Three proposed lower bounds for masses 2, 1 and 1 and charges −1, −1 and 2

In the 3D continuum (ħ = 1), three particles with masses 2, 1 and 1 and charges −1, −1 and 2 have
H = p₁²/4 + p₂²/2 + p₃²/2 + 1/r₁₂ − 2/r₁₃ − 2/r₂₃.
E is the bottom of the spectrum at zero total momentum, with no exchange symmetry imposed.
Test these claims.
(a) With reduced masses the bare state is exp(−4r₁₃/3 − r₂₃), where ⟨r₁₂⟩ ≤ 1.930. Bazley's projection gives E ≥ −7/3 + min(1/1.930, 3/4).
(b) Particle 1 has at least −4/3, and screens particle 2's attraction from 2 to 1, so E ≥ −4/3 − (1/2)·1²/2.
(c) With reduced masses 2/3 and 1/2, the cross term p₁·p₂ vanishes for s orbitals and the repulsion is positive, so E ≥ −4/3 − 1.

Final and intermediate bounds are rounded outwards (lower ones down, upper ones up) unless marked otherwise, with their coefficients rounded in the safe direction and the masses around a fixed centre up. The gap comes from the printed bounds.

1. A trial state. Any state's mean energy bounds E from above. Put r₁₂ = x + y, r₁₃ = x + z, r₂₃ = y + z, with volume r₁₂r₁₃r₂₃ dx dy dz. For the weight exp(−αx − βy − γz), let Π = αβγ. In units of 1/Π³, the overlap (the integral of 1) is 2(α + β + γ)(αβ + αγ + βγ) − 4Π, and the integral of 1/r₁₂ is 2α²β² + (α + β + γ)Π. By parts, ψ = e^(−F) has ⟨p²⟩ = ⟨∇²F⟩/2. Take ψ = exp(−r₁₂/2 − 7r₁₃/2 − 2r₂₃).
ψ² has (α, β, γ) = (8, 5, 11), Π = 440 and overlap 2·24·183 − 4·440 = 7024. 1/r₁₂ gives 2·40² + 10560 = 13760, 1/r₁₃ gives 2·88² + 10560 = 26048 and 1/r₂₃ gives 2·55² + 10560 = 16610.
Then p₁² gives (1/2)·13760 + (7/2)·26048 = 98048, p₂² gives (1/2)·13760 + 2·16610 = 40100 and p₃² gives (7/2)·26048 + 2·16610 = 124388. The kinetic energy is (1/4)·98048 + (1/2)·40100 + (1/2)·124388 = 106756 and the net attraction is −13760 + 2·26048 + 2·16610 = 71556.
Multiplying the exponents by λ gives ⟨H⟩ ≤ 15.199λ² − 10.187λ. At λ ≈ 0.3351, E ≤ −10.187²/(4·15.199) ≤ −1.706.

2. A bound that holds. Since p₃² = (p₁ + p₂)² = 0.18p₁² − 9p₂²/41 + (50/41)(0.82p₁ + p₂)², the kinetic energy is at least that of masses 1.48 and 1.29 around a fixed centre. Without 1/r₁₂ the ground state is exp(−2.96r₁₃ − 2.58r₂₃), at −2.96 − 2.58 = −5.54, and the next level is 1.935 higher. The bare ground state has ⟨r₁₂⟩ = 3/5.92 + 3/5.16 − (3·2.96² + 7·2.96·2.58 + 3·2.58²)/(2·5.54³) ≤ 0.7950, so by Cauchy–Schwarz 1/r₁₂ is at least 1/0.7950 times its projector. That lifts this one state and leaves the next level where it is.
E ≥ −5.54 + min(1/0.7950, 1.935) ≥ −4.283.

3. The claims.
(a) comes to about −1.815, which the bounds here don't decide. The argument fails. That state isn't an eigenfunction without repulsion. The term p₁·p₂ takes both signs, and a correlated state can make it negative.
(b) comes to −1.584 (rounded down), and is false: the trial state lies at least 0.122 below it. By Newton's theorem 1/r₂₃ is the most that a spherical cloud can repel, so this is an upper bound.
(c) comes to about −2.333, which the bounds here don't decide. The argument fails. The term p₁·p₂ takes both signs, and a correlated state can make it negative.

Result: −4.283 ≤ E ≤ −1.706. The gap is 151% of the trial state's total binding, 1.706.